Two electrons on a ring with a lattice of two wells

Two electrons (ħ = m = 1) move in the continuum on a ring of circumference 4, with −2 ≤ x ≤ 2, in the potential v(x) = −cos(πx). They have the softened Coulomb repulsion w(r) = 2/√(r² + 0.25) along the chord r = (4/π)|sin(πΔx/4)|. E is the lowest singlet without flux. What does a flux Φ of half a quantum do?

Bounds, including those on w and one-electron levels, are rounded outwards (lower ones down, upper ones up). Gaps come from the printed numbers.

The lowest one-electron levels are:
Φ | orbital | free wavenumber | energy to first order in v | certified at least
0 | 1 | 0 | 0 + 0 | −0.100
0 | 2, 3 | ±(1/2)π | 1.234 + 0 ± 0.500 | 0.709, 1.707
½ | 1, 2 | ±(1/4)π | 0.308 + 0 ± 0 | 0.178, 0.178
Dropping w gives E ≥ −2 × 0.100 = −0.200, and w ≥ w(4/π) ≥ 1.462 raises that to 1.262.

A preliminary trial state gives E ≤ 1.84. Bazley's inequality w ≥ P[P(w + c)⁻¹P]⁻¹P − c holds for any projection P and shift c > 0. If P keeps the orbital products with energy under the cutoff 1.84 + c, all others stay at or above 1.84, and a finite matrix gives the bound. For the orbitals (1,1) alone, ⟨w⟩ ≈ 2.288 would become 1/0.1935 − 3 ≈ 2.168 at c = 3. The cutoff 4.84 keeps seven singlets and gives 1.830. The final trial state's main configurations in the first eight orbitals have these uncertified weights.
orbitals | energy | in that matrix's lowest state | in the final trial state
(1,1) | −2 × 0.100 = −0.200 | 0.8978 | 0.8963
(2,2) | 2 × 0.709 = 1.418 | 0.0931 | 0.0943
(3,3) | 2 × 1.707 = 3.414 | 0.0090 | 0.0092
all others | – | 0.0001 | 0.0002

Rayleigh–Ritz gives upper bounds, and gaps are relative to w's effect, 2.03.
c | cutoff | states | lower | upper | gap | time
3 | 4.84 | 7 | 1.8304 | 1.8325 | 0.10% | 20 ms
10 | 11.84 | 19 | 1.83132 | 1.83149 | 0.0084% | 20 ms
30 | 31.84 | 46 | 1.8313893 | 1.8313984 | 0.00045% | 20 ms
So 1.8313893 ≤ E ≤ 1.8313984. The trial state has ⟨w⟩ ≈ 1.84 and largest natural occupations 1.793, 0.189, 0.018, under 0.001.

The same method encloses the other states.
state | bound without w | main orbitals and weight | lower | upper | minus E
lowest triplet at Φ = 0 | 0.609 | (1,2), over 99% | 2.2588334 | 2.2588361 | [0.4274350, 0.4274468]
lowest singlet at Φ = ½ | 0.356 | degenerate | 2.1505726 | 2.1505748 | [0.3191742, 0.3191855]
lowest triplet at Φ = ½ | 0.356 | degenerate | 2.0298556 | 2.0298595 | [0.1984572, 0.1984702]
The flux raises the ground state by between 0.1984572 and 0.1984702. The ground state is a singlet at Φ = 0 and a triplet at Φ = ½.

Other repulsions give:
w | ground state at Φ = 0 | at Φ = ½ | shift
0.2/√(r² + 0.25) | singlet [0.02650, 0.02651] | triplet [0.52574, 0.52575] | [0.49923, 0.49925]
0.5/√(r² + 0.25) | singlet [0.35352, 0.35353] | triplet [0.77859, 0.77860] | [0.42506, 0.42508]
1/√(r² + 0.25) | singlet [0.87152, 0.87153] | triplet [1.19795, 1.19796] | [0.32642, 0.32644]
3/√(r² + 0.25) | singlet [2.72739, 2.72741] | triplet [2.85395, 2.85396] | [0.12654, 0.12657]